Bounds on the spin states of a dimer of corner-sharing t₂g ions with four electrons

The cluster has six orbitals and four electrons, with model parameters in eV:
- ions A and B: orbitals xz, yz and xy at ε = 0; U = 5, J = 0.8
Each atom has Σ εᵢnᵢ + U Σ nᵢ↑nᵢ↓, plus Kanamori's (U − 5J/2)nᵢnⱼ − 2J Sᵢ·Sⱼ + J(c†ᵢ↑c†ᵢ↓cⱼ↓cⱼ↑ + h.c.) for each pair of its orbitals. The hopping −t Σσ (c†ᵢσ cⱼσ + h.c.) has t = 0.4 for A(xz)–B(xz) and A(yz)–B(yz).

E(S) is this finite model's lowest energy with total spin S, measured from 5.2 eV, the rounded minimum without hopping. Which spin is lowest, and how much of the Hilbert space does a proof need?

Bounds are rounded outwards (lower ones down, upper ones up, after a tiny safety margin that can shift even round values). Unless stated otherwise, differences and percentages come from the printed numbers, and those marked ≤ are rounded up.

Write n(s) for an atom with n electrons and spin s. The atomic multiplets used below are
- A and B: 0(0) at 0; 1(1/2) at 0; 2(1) at 2.6; 2(0) at 4.2 and 6.6; 3(3/2) at 7.8; 3(1/2) at 10.2 and 11.8; 4(0) at 21.2 and 23.6

Sort the states of spin S into classes by the multiplet on each atom, merging classes that differ by a symmetry of the bond pattern. If a state's parts have lengths xₖ, then ⟨H⟩ ≥ Σ fₖxₖ² − 2Σ τₖₗxₖxₗ, where fₖ is class k's atomic energy and τₖₗ, for l < k, is the norm of the hopping between two classes. So this comparison matrix's lowest eigenvalue bounds E(S) from below. H also conserves the parity of the electron count in each of {A(xz), B(xz)}, {A(yz), B(yz)}, A(xy) and B(xy), so each parity sector can have its own matrix, and E(S) is at least the least of their bounds. Numerically a lowest state lies in (even, even, even, even) for S = 0 and 1 and (odd, odd, odd, odd) for S = 2. There the matrix has eight classes for S = 0, four classes for S = 1 and two classes for S = 2.

class | A B | f | τ to earlier rows, S = 0 | τ to earlier rows, S = 1 | τ to earlier rows, S = 2 | x² at the bound, S = 2 | true weight
1 | 2(1) 2(1) | 0 | – | – | – | 0.926 | 0.926
2 | 2(1) 2(0) | 1.6 | no such state | – | no such state | – | –
3 | 3(3/2) 1(1/2) | 2.6 | no such state | no such state | 0.800 to 1 | 0.074 | 0.074
4 | 2(0) 2(0) | 3.2 | – | no such state | no such state | – | –
5 | 3(1/2) 1(1/2) | 5 | 0.693 to 1, 0.693 to 4 | 0.566 to 1, 0.566 to 2 | no such state | – | –
6 | 2(0) 2(0) | 5.6 | 0.400 to 5 | no such state | no such state | – | –
7 | 3(1/2) 1(1/2) | 6.6 | 0.693 to 1, 0.581 to 4, 0.693 to 6 | 0.566 to 1, 0.566 to 2 | no such state | – | –
8 | 2(0) 2(0) | 8 | 0.533 to 7 | no such state | no such state | – | –
9 | 4(0) 0(0) | 16 | 0.693 to 5, 0.400 to 7 | no such state | no such state | – | –
10 | 4(0) 0(0) | 18.4 | 0.653 to 7 | no such state | no such state | – | –

With their entries unrounded, the matrices' lowest eigenvalues are at least −0.1757, −0.1178 and −0.2265. Next, keep all states below a cut in f. Alone they give an upper bound. Keeping their coupling to the rest, whose own block is replaced by floors from its comparison matrix, gives a lower bound. For S = 2 the cuts keep 9, 15, 15, 15 and 15 of 15 states. The last row is a verified diagonalization, and the others took 0.2 s in all.

method | E(0) | E(1) | E(2)
classes by charge alone | ≥ −0.361 | ≥ −0.380 | ≥ −0.227
classes by multiplet | ≥ −0.176 | ≥ −0.217 | ≥ −0.227
classes by multiplet and parity | ≥ −0.176 | ≥ −0.154 | ≥ −0.227
cut at 1 eV | [−0.176, 0.001] | [−0.154, 0.001] | [−0.227, 0.001]
cut at 3 eV | [−0.176, 0.001] | [−0.111, −0.083] | [−0.227, −0.226]
cut at 6 eV | [−0.175, −0.097] | [−0.111, −0.105] | [−0.227, −0.226]
cut at 10 eV | [−0.173, −0.170] | [−0.111, −0.110] | [−0.227, −0.226]
cut at 16 eV | [−0.173, −0.170] | [−0.111, −0.110] | [−0.227, −0.226]
all states | [−0.1721, −0.1720] | [−0.1104, −0.1103] | [−0.2265, −0.2264]

For S = 2 the multiplet bound in the sector shown is tight to 10⁻⁶ eV before rounding. The ground state is a quintet, and the singlet is 54.3 to 54.5 meV higher. Given its upper bound, the rows down to classes by multiplet already exclude the other spins shown.

With every hopping scaled, the bound by multiplet and parity and a numerical eigenvector give these brackets.

factor | E(0) | E(1) | E(2) | width/|E(2)|
0.25 | [−0.01058, −0.01056] | [−0.0092, −0.0070] | [−0.01530, −0.01529] | ≤0.07%
0.5 | [−0.04264, −0.04241] | [−0.0371, −0.0279] | [−0.06015, −0.06014] | ≤0.02%
1.5 | [−0.412, −0.394] | [−0.359, −0.242] | [−0.46919, −0.46918] | ≤0.01%
2 | [−0.763, −0.711] | [−0.652, −0.454] | [−0.76156, −0.76155] | ≤0.01%